Bose–Hubbard model on the fishbone chain at filling 1

Each site of the infinite fishbone chain (a backbone of A sites, each with two B sites hanging from it) holds any number of bosons, n = b†b. An A site (1/3 of all) has 2 backbone bonds and 2 side bonds, and a B site has 1 side bond.
H = −Σ_backbone K_ij − ½ Σ_side K_ij + Σ u_i, with K_ij = b_i†b_j + h.c. and u = ¾n(n − 1).
Bound e, the lowest energy per site at mean density ⟨n⟩ = 1.

Bounds and percentage ranges are rounded outwards (lower ends down, upper ends up). Gaps and other percentages come from the printed numbers.

Anderson's bound writes H as a sum of overlapping cluster Hamiltonians h, each at least its lowest level. A chemical potential handles the density: replacing u by v = u + 0.4n shifts e by 0.4. Each h conserves N = Σ n, so small N can be diagonalized (levels at or near the minimum are rounded down, to certified floors). For the tail of large N, h is bounded by a sum of one-site floors, since ±K_ij ≤ n_i + n_j.
A backbone bond has h = −K₁₂ + (1/3)(v₁ + v₂). On |1, 1⟩, |2, 0⟩ (symmetrized) it is [4/15, −2; −2, 23/30]. For N = 0…6 the lowest levels are 0, −0.867, −1.499, −1.891, −2.0413, −1.947, −1.608. For whole n the floor is 0.25n² − (67/60)n ≥ 0.6n − 2.9 on each end, so h ≥ 0.6N − 5.8, which is at least −1.6 from N = 7 on.
A side bond, from A to B, has h = −½K₁₂ + (1/6)v₁ + v₂. On |0, 2⟩, |1, 1⟩, |2, 0⟩ it is [2.3, −½√2, 0; −½√2, 7/15, −½√2; 0, −½√2, 23/60]. For N = 0…4 the lowest levels are 0, −0.294, −0.3774, −0.246, 0.101. For whole n the floor is 0.125n² − (67/120)n ≥ 0.3n − 1.45 on A and 0.75n² − 0.85n ≥ 0.3n − 0.4 on B, so h ≥ 0.3N − 1.85, which is at least −0.35 from N = 5 on.
So e ≥ −0.4 + 1/3 × (−2.0413) + 2/3 × (−0.3774) ≥ −1.333.

For the star of bonds around an A site, let h be 0.72u at the centre, plus the mean of 0.28u + 0.33n − K over its 2 backbone neighbours, plus the mean of 2u + 0.66n − K over its 2 side neighbours. For N = 0…10 the lowest levels are 0, −0.887, −1.495, −1.934, −2.244, −2.443, −2.541, −2.5421, −2.45, −2.266, −1.992, and none is below −1.629 from there to N = 14. For whole n the floor is 0.54n² − 2.54n ≥ 0.6n − 4.56 on the centre, 0.105n² − 0.44n ≥ 0.6n − 2.575 on each of 2 tips and 0.75n² − 0.92n ≥ 0.6n − 0.77 on each of 2 tips, so h ≥ 0.6N − 11.25, which is at least −2.25 from N = 15 on. The stars add up to H with u replaced by u + 0.33n, so e ≥ −0.33 + 1/3 × (−2.5421) ≥ −1.178.

Trial states bound e from above. The best Gutzwiller product of one-site states that was found has probabilities P(0), P(1), … ≈ 0.091, 0.333, 0.363, 0.168, 0.039, 0.005, 0.001, <0.001, … with |⟨b⟩| = 1.29 on A, and 0.444, 0.489, 0.065, 0.002, <0.001, … with |⟨b⟩| = 0.74 on B. From its unrounded amplitudes, on-site energy 0.653 and hopping −1.749 give e ≤ −1.096. Products of clusters of 2 and 1 sites, holding 1/2 of the backbone bonds, give −1.103. Matrix-product states of bond dimension 2, 4, 8 and 12 give −1.129, −1.133, −1.134 and −1.134.

In the table, a cluster's bonds first have equal weights within a class, each with its share of its ends. Then each u, n and bond gets its own weight. The chemical potential is optimized for every entry. Sectors up to the listed N are certified one by one, on symmetric states, which hold the lowest level by Perron–Frobenius. An asterisk means that the tail's floor is reached, so a higher N could do better. Gaps from the reweighted bounds to −1.134 are relative to T = 1.76, the size of the hopping energy in the matrix-product state.
clusters | sites | N ≤ | states in the largest sector | e ≥ (equal) | e ≥ (reweighted) | gap | seconds
bonds | 2, 2 | 24 | 25 | −1.332 | −1.259* | 7.1% | 0.2
stars | 5 | 18 | 2200 | −1.184 | −1.178 | 2.5% | 0.7
sections 2 sites long | 6 | 21 | 10010 | −1.194 | −1.194 | 3.4% | 1

Once averaged over the lattice's symmetries, a state has the same ⟨n⟩, ⟨u⟩ and ⟨K⟩ throughout each class, and reweighting exploits that. The optimum of the equally weighted stars has these uncertified averages:
part | averages | its best share of the class's u or K
α: 1 A site of degree 4 | ⟨n⟩ = 1.71, ⟨u⟩ = 1.57 | 0.72
β: 2 A sites of degree 1 | ⟨n⟩ = 2.00, ⟨u⟩ = 2.14 | 0.28
γ: 2 B sites of degree 1 | ⟨n⟩ = 0.60, ⟨u⟩ = 0.08 | 1.00
2 backbone bonds α–β | ⟨K⟩ = 3.58 | 1.00
2 side bonds α–γ | ⟨K⟩ = 1.89 | 1.00
After reweighting, ⟨u⟩ = 1.66 on A sites, ⟨u⟩ = 0.09 on B sites, ⟨K⟩ = 3.42 on backbone bonds and ⟨K⟩ = 1.95 on side bonds. Leaving the weights of n or of u unoptimized gives −1.179 or −1.178. With all weights free, also making equivalent sites agree on every P(n) up to n = 4 adds nothing visible. At the reweighted optimum (−1.178) the 5-site cluster has N = 6 and 7 with weights 0.46 and 0.54. Thus −1.178 ≤ e ≤ −1.134, and the Gutzwiller bound is too high by 2.1% to 4.7% of T.

With the hopping scaled by s, using reweighted stars:
s | e ≥ | Gutzwiller e ≤ | its largest |⟨b⟩|
1/4 | −0.103 | −0.061 | 0.87
1/2 | −0.377 | −0.320 | 1.08
3/4 | −0.752 | −0.679 | 1.21
5/4 | −1.642 | −1.549 | 1.35
3/2 | −2.128 | −2.025 | 1.40
2 | −3.138 | −3.025 | 1.46
As e is concave in s, the true hopping energy at s = 1 is at least (−2.128 + 1.134)/0.5 = −1.988 and at most (−1.134 + 0.752)/0.25 = −1.528.